The best shape of cluster for the Hubbard model on the checkerboard lattice at n = 2/3

Spin-½ electrons move on an infinite two-dimensional lattice with sites A and B in each cell. Each cell's bonds, with the far end's cell offset in brackets, are of two types:
  α (sides): A–B, A–B(1,0), B–A(0,1), A–B(1,−1)
  β (diagonals): A–A(1,0), B–B(0,1)
Each site has six bonds.

  H = −Σ_bonds t T_ij + Σ_sites U d_i,

with T_ij = Σ_σ (c†_iσ c_jσ + h.c.), n_i = n_i↑ + n_i↓ and d_i = n_i↑ n_i↓. Here t = 1 and U = 5. There are n = 2/3 electrons per site, or 4/3 per cell, and e is the ground-state energy per site.

Which of these clusters of seven sites gives the highest lower bound on e? Sites are named by position, so B10 is site B of cell (1,0).
  (a) A00 B00 B01 B02 B03 B04 B05
  (b) A01 B01 B02 B03 B04 B10 B11
  (c) A03 A13 B20 B21 B22 B23 B24
  (d) A00 B00 A01 B01 B02 A03 A13
  (e) A00 B00 A01 A02 A10 B11 A12
  (f) A01 A02 B02 A11 B11 B20 B21
  (g) A01 B01 A02 B10 A11 B11 B12
  (h) A00 B00 A01 B01 B10 A11 B11
  (i) A01 A02 B10 A11 B11 A12 B12

Bounds are rounded outwards (lower ones down, upper ones up). Gaps come from the printed numbers.

Averaging a ground state over the lattice's symmetries keeps its energy and gives equivalent terms equal means. All sites are equivalent. So if a cluster operator h has the same total coefficient, for each type of term, as one cell of H − μ Σ n_i, then 2e − (4/3)μ = ⟨h⟩, which is at least the lowest level λ of h over all sectors of particle number and Sᶻ. Each bound has its own best μ, and a cluster's means refer to a mixture of the lowest states of h with the right density. A cell has four α bonds and two β bonds, so with the sites numbered as listed, equal weights are:
cluster | bonds | shape | weight of a bond (α, β) | of a site
(a) | α 12, β 23 34 45 56 67 | path | 4, 2/5 | 2/7
(b) | α 12 16 17, β 23 34 45 67 | triangle, four dangling sites | 4/3, 1/2 | 2/7
(c) | α 25 26, β 12 34 45 56 67 | triangle, four dangling sites | 2, 2/5 | 2/7
(d) | α 12 23 34 56, β 24 45 67 | triangle, four dangling sites | 1, 2/3 | 2/7
(e) | α 12 23 36 46 67, β 15 47 | triangle, four dangling sites | 4/5, 1 | 2/7
(f) | α 15 23 25 45 46 47, β 14 67 | two triangles, two dangling sites | 2/3, 1 | 2/7
(g) | α 12 14 16 23 36 37 45 56, β 15 46 67 | five triangles, 4-ring | 1/2, 2/3 | 2/7
(h) | α 12 15 23 34 35 37 56 67, β 24 36 57 | five triangles, 4-ring | 1/2, 2/3 | 2/7
(i) | α 13 15 25 27 34 45 56 67, β 14 26 35 57 | eight triangles | 1/2, 1/2 | 2/7

Upper bounds come from trial states. Uncorrelated sites, filled at random so as to minimize just the on-site terms, have energy 0. A Hartree–Fock state with no appreciable local spins and about equal densities on all sites gives e ≤ −1.5276. Separate strips holding 7/9 of the bonds, in matrix-product states of bond dimension 50, give e ≤ −1.4523. A gap is the distance from a lower bound to −1.5276, relative to the energy 1.5276 gained over the uncorrelated sites.

Each bound is at its best μ. N lists the particle numbers in one optimal mixture, with uncertified probabilities.
cluster | equal weights | optimized weights | gap | N | seconds
(a) | −4.3532 | −3.2883 | 115% | 4 (0.33), 5 (0.67) | 2
(b) | −2.9668 | −2.7773 | 82% | 4 (0.33), 5 (0.67) | 1
(c) | −3.1546 | −2.7393 | 79% | 4 (0.35), 5 (0.64), 6 (0.01) | 3
(d) | −2.9477 | −2.7244 | 78% | 4 (0.335), 5 (0.663), others (0.002) | 2
(e) | −3.0215 | −2.9562 | 94% | 4 (0.33), 5 (0.67) | 0.8
(f) | −2.8115 | −2.4498 | 60% | 4 (0.409), 5 (0.516), 6 (0.075) | 3
(g) | −2.3306 | −2.0418 | 34% | 4 (0.33), 5 (0.67) | 3
(h) | −2.3705 | −2.1405 | 40% | 4 (0.33), 5 (0.67) | 2
(i) | −2.2351 | −1.9443 | 27% | 4 (0.67), 6 (0.33) | 2

Cluster (i) is best either way. Here a cluster with more bonds always gives the better optimized bound. Reweighting helps (a) most, by 1.0649.

The weights of (a), at μ = −2.69, round to
  h = −4 T_12 − 1.1 T_23 − 0.74 T_34 − 0.12 T_45 − 0.03 T_56 − 0.01 T_67 + 3.16 d_1 + 5.06 d_2 + 1.18 d_3 + 0.43 d_4 + 0.15 d_5 + 0.02 d_6 + 2.23 n_1 + 2.52 n_2 + 0.34 n_3 + 0.23 n_4 + 0.04 n_5 + 0.01 n_6 + 0.01 n_7.
With 0, 1, 2, … electrons the lowest levels are about 0.00, −1.93, −2.90, −2.975, −2.995, −2.988, −2.980, −2.948, −2.90, −2.66, −2.32, −0.73, 1.35, 10.04, 20.76. The proved minimum gives e ≥ [−2.9953 − 2.69 × 4/3]/2 ≥ −3.2910. A separate certificate, not shown, has less rounded coefficients, and its own minimum over all particle numbers gives −3.2883.

The weights of (g), at μ = 0.37, round to
  h = −0.53 T_12 − 0.45 T_14 − 0.89 T_16 − 0.27 T_23 − 0.94 T_36 + 0.03 T_37 − 0.11 T_45 − 0.84 T_56 − 0.45 T_15 − 0.85 T_46 − 0.7 T_67 + 2.29 d_1 + 0.26 d_2 + 0.5 d_3 + 0.89 d_4 + 0.85 d_5 + 5.06 d_6 + 0.15 d_7 − 0.4 n_1 + 0.21 n_2 + 0.18 n_3 − 0.26 n_4 − 0.25 n_5 − 0.34 n_6 + 0.12 n_7.
The levels are about 0.00, −2.46, −4.35, −4.48, −4.574, −4.580, −4.577, −4.42, −4.06, −3.56, −2.98, −1.72, 0.21, 3.07, 8.52. The proved minimum gives e ≥ [−4.5798 + 0.37 × 4/3]/2 ≥ −2.0433. A separate certificate with less rounded coefficients gives −2.0418.

For (i), at μ = 0.27, h is the sum over rows of the coefficient times the average of the operators.
operators | equal share | mean at equal shares (uncertified) | optimized coefficient, rounded
T_ij on α bonds, total −4:
  T_13, T_27, T_34, T_67 | 1/2 | 0.96 | −0.02
  T_15, T_25, T_45, T_56 | 1/2 | 0.74 | −3.98
T_ij on β bonds, total −2:
  T_14, T_26 | 1/2 | 0.96 | −0.01
  T_35, T_57 | 1/2 | 0.74 | −1.99
d_i, total 10:
  d_1, d_2, d_4, d_6 | 4/7 | 0.06 | 1.12
  d_3, d_7 | 2/7 | 0.06 | 0.56
  d_5 | 1/7 | 0.07 | 8.32
n_i, total −0.54:
  n_1, n_2, n_4, n_6 | 4/7 | 0.67 | −0.14
  n_3, n_7 | 2/7 | 0.67 | −0.07
  n_5 | 1/7 | 0.62 | −0.33
The levels are about 0.00, −2.63, −4.221, −4.238, −4.251, −4.247, −4.245, −4.232, −4.01, −3.78, −3.54, −3.31, −3.07, 0.23, 8.92. The proved minimum gives e ≥ [−4.2506 + 0.27 × 4/3]/2 = −1.9453. A separate certificate with less rounded coefficients gives −1.9443. Equal weights let ⟨T_14⟩ exceed ⟨T_35⟩ by 0.22, and the optimum brings both to about 0.73.

The gap 0.4167 of (i) splits among the terms of H by the difference of their uncertified means:
term | coefficient per site | mean in the bound | in the best trial state | part of the gap
T_ij on α bonds | −2 | 0.72883 | 0.65595 | 0.146
T_ij on β bonds | −1 | 0.72883 | 0.77130 | −0.042
d_i | 5 | 0.04845 | 0.11110 | 0.313

Two shapes can share H, each adding its own λ. Pairing (i) with (a), (b), (c), (d), (e), (f), (g) or (h) gains nothing at this precision.

Result: −1.9443 ≤ e ≤ −1.5276, a gap of 27%. The lower bound comes from the separate certificate for cluster (i).

With U tripled, the optimized bounds become (a) −2.7774, (b) −2.3102, (c) −2.2896, (d) −2.2806, (e) −2.4609, (f) −2.0665, (g) −1.7248, (h) −1.7861 and (i) −1.6559, so the lead is unchanged.